Ground-state bootstrap of a chain of quartic oscillators

On the whole of ℝ⁴, with ħ = 1, H = ½(p_x² + p_y² + p_z² + p_w²) + V and
  V = (x² + y² + z² + w²) + 0.25(x⁴ + y⁴ + z⁴ + w⁴) + 3[(x² − y²)² + (y² − z²)² + (z² − w²)²] + 0.5x².
Bound the ground energy E₀ on both sides.

Bounds, including derived ones, are rounded outwards (lower ones down, upper ones up). Widths and growth factors come from the printed numbers, and keep two significant digits.

Expanded, V = 3.25x⁴ − 6x²y² + 6.25y⁴ − 6y²z² + 6.25z⁴ − 6z²w² + 3.25w⁴ + 1.5x² + y² + z² + w². The ground state is invariant under w → −w, z → −z, y → −y and x → −x. The partial derivatives of V are
  V_x = 13x³ − 12xy² + 3x
  V_y = −12x²y + 25y³ − 12yz² + 2y
  V_z = −12y²z + 25z³ − 12zw² + 2z
  V_w = −12z²w + 13w³ + 2w
Stationarity, ⟨[H, O]⟩ = 0, gives
  O = xp_x: ⟨p_x²⟩ = 13⟨x⁴⟩ − 12⟨x²y²⟩ + 3⟨x²⟩
  O = yp_y: ⟨p_y²⟩ = −12⟨x²y²⟩ + 25⟨y⁴⟩ − 12⟨y²z²⟩ + 2⟨y²⟩
  O = zp_z: ⟨p_z²⟩ = −12⟨y²z²⟩ + 25⟨z⁴⟩ − 12⟨z²w²⟩ + 2⟨z²⟩
  O = wp_w: ⟨p_w²⟩ = −12⟨z²w²⟩ + 13⟨w⁴⟩ + 2⟨w²⟩
So E₀ = ⟨ε⟩, with ε = 9.75x⁴ − 18x²y² + 18.75y⁴ − 18y²z² + 18.75z⁴ − 18z²w² + 9.75w⁴ + 3x² + 2y² + 2z² + 2w².

Every state has ⟨O†O⟩ ≥ 0, and the ground state also has ⟨O†[H, O]⟩ ≥ 0, as O cannot lower its energy. For O = ∂_x + W, with a polynomial W, these are ⟨P⟩ ≥ 0 and ⟨N⟩ ≥ 0, where
  P = xV_x + W² − W_x, N = ½V_xx − 2WV_x + 0.5|∇W|², and likewise in the other variables.

From below:
  O = ∂_x + 1.7x: P₁ = 13x⁴ − 12x²y² + 5.89x² − 1.7
  O = ∂_y + 1.6y: P₂ = −12x²y² + 25y⁴ − 12y²z² + 4.56y² − 1.6
  O = ∂_z + 1.5z: P₃ = −12y²z² + 25z⁴ − 12z²w² + 4.25z² − 1.5
  O = ∂_w + 1.5w: P₄ = −12z²w² + 13w⁴ + 4.25w² − 1.5
  ε − 0.5P₁ − 0.5P₂ − 0.5P₃ − 0.5P₄ = 3.25x⁴ − 6x²y² + 6.25y⁴ − 6y²z² + 6.25z⁴ − 6z²w² + 3.25w⁴ + 0.055x² − 0.28y² − 0.125z² − 0.125w² + 3.15
This equals 3.04 + vᵀGv, where the positive pivots of G's Gaussian elimination show that it is a sum of squares:
  v = (w², z², y², x², 1), G = [3.25, −3, 0, 0, −0.0625; −3, 6.25, −3, 0, −0.0625; 0, −3, 6.25, −3, −0.14; 0, 0, −3, 3.25, 0.0275; −0.0625, −0.0625, −0.14, 0.0275, 0.11], pivots ≈ 3.3, 3.5, 3.7, 0.79, 0.051
Hence E₀ ≥ 3.04.

From above:
  O = ∂_x + 5.1x: N₅ = −132.6x⁴ + 122.4x²y² − 11.1x² − 6y² + 14.505
  O = ∂_y + 7.3y: N₆ = 175.2x²y² − 365y⁴ + 175.2y²z² − 6x² + 8.3y² − 6z² + 27.645
  O = ∂_z + 7.4z: N₇ = 177.6y²z² − 370z⁴ + 177.6z²w² − 6y² + 7.9z² − 6w² + 28.38
  O = ∂_w + 5.3w: N₈ = 127.2z²w² − 137.8w⁴ − 6z² − 1.7w² + 15.045
  −ε − 0.15N₅ − 0.096N₆ − 0.093N₇ − 0.13N₈ = 10.14x⁴ − 17.1792x²y² + 16.29y⁴ − 15.336y²z² + 15.66z⁴ − 15.0528z²w² + 8.164w⁴ − 0.759x² − 1.3388y² − 1.3787z² − 1.221w² − 9.42486
This equals −11.8 + vᵀGv:
  v = (w², z², y², x², 1), G = [8.164, −7.5264, 0, 0, −0.6105; −7.5264, 15.66, −7.668, 0, −0.68935; 0, −7.668, 16.29, −8.5896, −0.6694; 0, 0, −8.5896, 10.14, −0.3795; −0.6105, −0.68935, −0.6694, −0.3795, 2.37514], pivots ≈ 8.2, 8.7, 9.5, 2.4, 0.21
Hence E₀ ≤ 11.8.

Give weight 1 to x, y, z and w and weight 2 to each momentum. Both conditions, for all O up to a total weight, and stationarity, for products of two such O, form a semidefinite program in the moments. Its least and greatest ⟨H⟩ bound E₀, and its duals are checked exactly. The width between the bounds is relative to the zero-point energy, E₀ − min V ≈ 4.68.

constraints | free moments | lower | upper | width | seconds
⟨V⟩ with position moments only | 14 | 0 | none | — | 0.08
weight 2, without ⟨O†[H, O]⟩ ≥ 0 | 14 | 3.09 | none | — | 0.1
weight 2 (19 operators) | 14 | 3.09 | 11.58 | 1.8 | 0.2
weight 3 (55 operators) | 40 | 4.661 | 4.96 | 0.064 | 0.6
weight 4 (140 operators) | 93 | 4.68380 | 4.6911 | 0.0016 | 2
weight 5 (316 operators) | 205 | 4.6843401 | 4.684397 | 1.2×10⁻⁵ | 25

Trial states give E₀ ≤ 4.710 (Hartree product) and E₀ ≤ 4.6843488 (15 oscillator states a variable). The bootstrap's upper bound passes the first at weight 4.

With constraints left out at weight 4, each bound's distance from the opposite end of the best interval, [4.6843401, 4.6843488], grows by the factor in brackets:

restriction | lower | upper
no product of two momenta | 4.6818 (×4.6) | 4.6929 (×1.3)
no O above weight 2 mixes variables | 4.41 (×500) | 5.34 (×97)
no O above weight 2 mixes three variables | 4.68377 (×1.1) | 4.6927 (×1.2)
⟨O†[H, O]⟩ ≥ 0 only to weight 3, stationarity kept | 4.661 (×43) | 4.96 (×41)
no O of weight 4 acts on x | 4.6793 (×9.2) | 4.741 (×8.4)

The same constraints bound other means. The further columns are uncertified.

mean of | certified at weight 4 | a loose optimum at weight 2, without ⟨O†[H, O]⟩ ≥ 0 | Hartree product state
x² | [0.18608, 0.18687] | 0.29 | 0.18
y² | [0.1716, 0.1732] | 0.31 | 0.17
z² | [0.1725, 0.1742] | 0.32 | 0.17
w² | [0.1964, 0.1976] | 0.33 | 0.19
x²y² | [0.03516, 0.03576] | 0.091 | 0.031
z²w² | [0.03756, 0.03829] | 0.11 | 0.033
y²w² | [0.03387, 0.03476] | 0.10 | 0.033
x⁴ | [0.09512, 0.09555] | 0.084 | 0.093
p_x² | [1.3717, 1.3743] | 0.86 | 1.38

The covariance of x² and y² is in [0.0027, 0.0039], so they are correlated. O = w + 0.01y²w + 0.13z²w − 0.13w³ has zero mean, ⟨O[H, O]⟩ ≤ 0.4557 and ⟨O²⟩ ≥ 0.1805, so E₁ − E₀ ≤ 2.525 (diagonalization gives 2.507). The harmonic approximation min V + ½Σω, with min V ≈ 0 and ω ≈ 1.41, 1.41, 1.41, 1.73, gives 2.98, which is provably too low.